The mixture A₂B₂ in a three-dimensional trap, with Gaussian forces

Two bosons A of mass 1 and two bosons B of mass 3 move in ℝ³, each with p²/2m + ½mx² (ħ = ω = 1). A pair at distance r has V = 0 for AA, V = exp(−r²) for AB and V = −2 exp(−r²) for BB. E is the ground-state energy.

Bounds, including those on the pairs' levels, are rounded outwards (lower ones down, upper ones up). The gap and percentages come from the printed numbers.

The total mass is 2 + 6 = 8. Post's identity makes H − 3/2 a sum of pair terms ½wp² + ½kr² + V, with k = mm′/8 and w = (m + m′)²/(8mm′). Bazley's projection certifies their levels.
pair | number | k | w | √(wk) | first order | level ≥
AA | 1 | 1/8 | 1/2 | 0.2500 | 0.3750 + 0 | 0.3750
AB | 4 | 3/8 | 2/3 | 0.5000 | 0.7500 + 0.2806 | 0.9845
BB | 1 | 9/8 | 1/2 | 0.7500 | 1.1250 − 0.9295 | 0.0598
So E ≥ 1.5 + 0.3750 + 4 × 0.9845 + 0.0598 = 5.8728.

The internal kinetic energy of A₂ and B₂ can be reshared, since any normalized mix of pᵢ − P/N, pⱼ − P′/N′ and two species' relative momentum is conjugate to r, with P and P′ their total momenta. A share s from N bosons of total mass M gives like pairs w = 4s/M, and n unlike pairs √w = Σ√(s(N − 1)²/Mn) + √((M + M′)²/8MM′n). A gives 0.367 (was 1/4) to AA and 0.633 (was 3/4) to AB; B gives 0.077 (was 1/4) to AB and 0.923 (was 3/4) to BB (0.24 s to optimize).
pair | w, rounded down | √(wk) | first order | level ≥
AA | 0.367 × 2 ≥ 0.73400 | 0.3029 | 0.4544 + 0 | 0.4543
AB | [√(0.633 × 1/8) + √(0.077 × 1/24) + √(1/6)]² ≥ 0.55678 | 0.4569 | 0.6854 + 0.3026 | 0.9347
BB | 0.923 × 2/3 ≥ 0.61533 | 0.8320 | 1.2480 − 0.8717 | 0.2491
Now E ≥ 1.5 + 0.4543 + 4 × 0.9347 + 0.2491 = 5.9422.

From above take exp(−½Σar²), with a = 0.13 for AA, 0.27 for AB and 1.8 for BB. A pair has ⟨r²⟩ = (3/2)R and ⟨exp(−r²)⟩ = (1 + R)^(−3/2), where R is its resistance in a network of conductances a. Modes within A have stiffness 2 × 0.13 + 2 × 0.27 = 0.8 and within B have stiffness 2 × 0.27 + 2 × 1.8 = 4.14. Energies are rounded up.
pair | R | (3/4)a(1/m + 1/m′) | (3/4)kR | ⟨V⟩ | all such pairs
AA | 2/0.8 ≈ 2.500 | 0.1950 | 0.2344 | 0 | 0.4294
AB | (1/2)/0.8 + (1/2)/4.14 + 1/1.080 ≈ 1.6717 | 0.2700 | 0.4702 | 0.2290 | 3.8768
BB | 2/4.14 ≈ 0.4831 | 0.9000 | 0.4077 | −1.1073 | 0.2004
With the centre of mass, E ≤ 6.0066.

So 5.9422 ≤ E ≤ 6.0066. The gap 0.0644 is 3.2% of the trial state's Σ|⟨V⟩| = 2.02, and resharing closed 52% of Post's. Gaussians of the unrounded widths overshoot the reshared levels by totals of 0.0003 for AA, 0.0572 for AB and 0.0066 for BB, leaving 0.0003 for the trial state's extra kinetic energy and rounding. Whether E is above the free 6 stays open.

Changing only AB gives:
V for AB | A's share to AB | Post | reshared | upper
−exp(−r²) | 0.86 | 3.611 | 3.631 | 3.666
0.5 exp(−r²) | 0.69 | 5.448 | 5.497 | 5.518
2 exp(−r²) | 0.592 | 6.511 | 6.599 | 6.847